Bosons with three-body repulsion on the chain at filling 1

Each site of the infinite chain holds any number of bosons, n = b†b. A site has 2 neighbours.
H = −Σ_⟨ij⟩ K_ij + Σ u_i, with K_ij = b_i†b_j + h.c. and u = (1/3)n(n − 1) + (4/3)n(n − 1)(n − 2).
Bound e, the lowest energy per site at mean density ⟨n⟩ = 1.

Bounds and percentage ranges are rounded outwards (lower ends down, upper ends up). Gaps and other percentages come from the printed numbers.

Anderson's bound writes H as a sum of overlapping cluster Hamiltonians h, each at least its lowest level. A chemical potential handles the density: replacing u by v = u + 0.5n shifts e by 0.5. Each h conserves N = Σ n, so small N can be diagonalized (levels at or near the minimum are rounded down, to certified floors). For the tail of large N, h is bounded by a sum of one-site floors, since ±K_ij ≤ n_i + n_j.
A bond has h = −K₁₂ + ½(v₁ + v₂). On |1, 1⟩, |2, 0⟩ (symmetrized) it is [1/2, −2; −2, 5/6]. For N = 0…4 the lowest levels are 0, −0.75, −1.3403, −1.3399, −0.302. For whole n the floor is (2/3)n³ − (11/6)n² + (5/12)n ≥ 3n − 43/6 on each end, so h ≥ 3N − 43/3, which is at least 0.6666 from N = 5 on. So e ≥ −0.5 − 1.3403 ≥ −1.841.

For the star of bonds around a site, let h be 0.61u + 0.44n at the centre, plus the mean of 0.39u + 0.52n − K over its 2 neighbours. For N = 0…6 the lowest levels are 0, −0.363, −0.639, −0.7387, −0.638, −0.232, 0.68. For whole n the floor is (61/75)n³ − (671/300)n² + (259/300)n ≥ 2n − 707/150 on the centre and 0.26n³ − 0.715n² + 0.215n ≥ 2n − 4.77 on each of 2 tips, so h ≥ 2N − 1069/75, which is at least −0.2534 from N = 7 on. The stars add up to H with u replaced by u + 0.96n, so e ≥ −0.96 − 0.7387 ≥ −1.699.

Trial states bound e from above. The best Gutzwiller product of one-site states that was found has probabilities P(0), P(1), … ≈ 0.262, 0.489, 0.237, 0.012, <0.001, … with |⟨b⟩| = 0.93. From its unrounded amplitudes, on-site energy 0.285 and hopping −1.748 give e ≤ −1.463. Products of clusters of 2 sites, holding 1/2 of the bonds, give −1.501. Matrix-product states of bond dimension 2, 4, 8 and 12 give −1.565, −1.577, −1.579 and −1.579.

In the table, a cluster's bonds first have equal weights within a class, each with its share of its ends. Then each u, n and bond gets its own weight. The chemical potential is optimized for every entry. Sectors up to the listed N are certified one by one, on symmetric states, which hold the lowest level by Perron–Frobenius. Gaps from the reweighted bounds to −1.579 are relative to T = 1.82, the size of the hopping energy in the matrix-product state.
clusters | sites | N ≤ | states in the largest sector | e ≥ (equal) | e ≥ (reweighted) | gap | seconds
bonds | 2 | 24 | 13 | −1.841 | −1.841 | 14% | 0.1
stars | 3 | 8 | 25 | −1.701 | −1.699 | 6.6% | 0.1
4 consecutive sites | 4 | 10 | 146 | −1.658 | −1.648 | 3.8% | 0.2
5 consecutive sites | 5 | 13 | 1204 | −1.638 | −1.624 | 2.5% | 0.6
6 consecutive sites | 6 | 15 | 7752 | −1.625 | −1.610 | 1.7% | 3
7 consecutive sites | 7 | 17 | 50556 | −1.617 | −1.602 | 1.3% | 34

Once averaged over the lattice's symmetries, a state has the same ⟨n⟩, ⟨u⟩ and ⟨K⟩ throughout each class, and reweighting exploits that. The optimum of the equally weighted 7 consecutive sites has these uncertified averages:
part | averages | its best share of the class's u or K
α: 2 sites of degree 1 | ⟨n⟩ = 1.00, ⟨u⟩ = 0.198 | 0.03
β: 2 sites of degree 2 | ⟨n⟩ = 1.02, ⟨u⟩ = 0.239 | 0.22
γ: 2 sites of degree 2 | ⟨n⟩ = 0.99, ⟨u⟩ = 0.231 | 0.46
δ: 1 site of degree 2 | ⟨n⟩ = 0.99, ⟨u⟩ = 0.229 | 0.29
2 bonds α–β | ⟨K⟩ = 1.91 | 0.11
2 bonds β–γ | ⟨K⟩ = 1.82 | 0.35
2 bonds γ–δ | ⟨K⟩ = 1.80 | 0.54
After reweighting, ⟨u⟩ = 0.233 on sites and ⟨K⟩ = 1.84 on bonds. Leaving the weights of n, of u or of the bonds unoptimized gives −1.607, −1.612 or −1.616. With all weights free, also making equivalent sites agree on every P(n) up to n = 4 adds nothing visible. At the reweighted optimum (−1.602) the 7-site cluster has N = 7, and P(n) ≈ 0.245, 0.518, 0.229, 0.008, <0.001, … on a site of degree 2, against 0.248, 0.513, 0.231, 0.008, <0.001, … in the matrix-product state. Thus −1.602 ≤ e ≤ −1.579, and the Gutzwiller bound is too high by 6.3% to 7.7% of T.

With the hopping scaled by s, using reweighted 6 consecutive sites:
s | e ≥ | Gutzwiller e ≤ | its largest |⟨b⟩|
1/4 | −0.280 | −0.226 | 0.86
1/2 | −0.708 | −0.616 | 0.90
3/4 | −1.154 | −1.032 | 0.92
5/4 | −2.074 | −1.905 | 0.95
3/2 | −2.543 | −2.355 | 0.95
2 | −3.492 | −3.274 | 0.96
As e is concave in s, the true hopping energy at s = 1 is at least (−3.492 + 1.579)/1 = −1.913 and at most (−1.579 + 0.708)/0.5 = −1.742.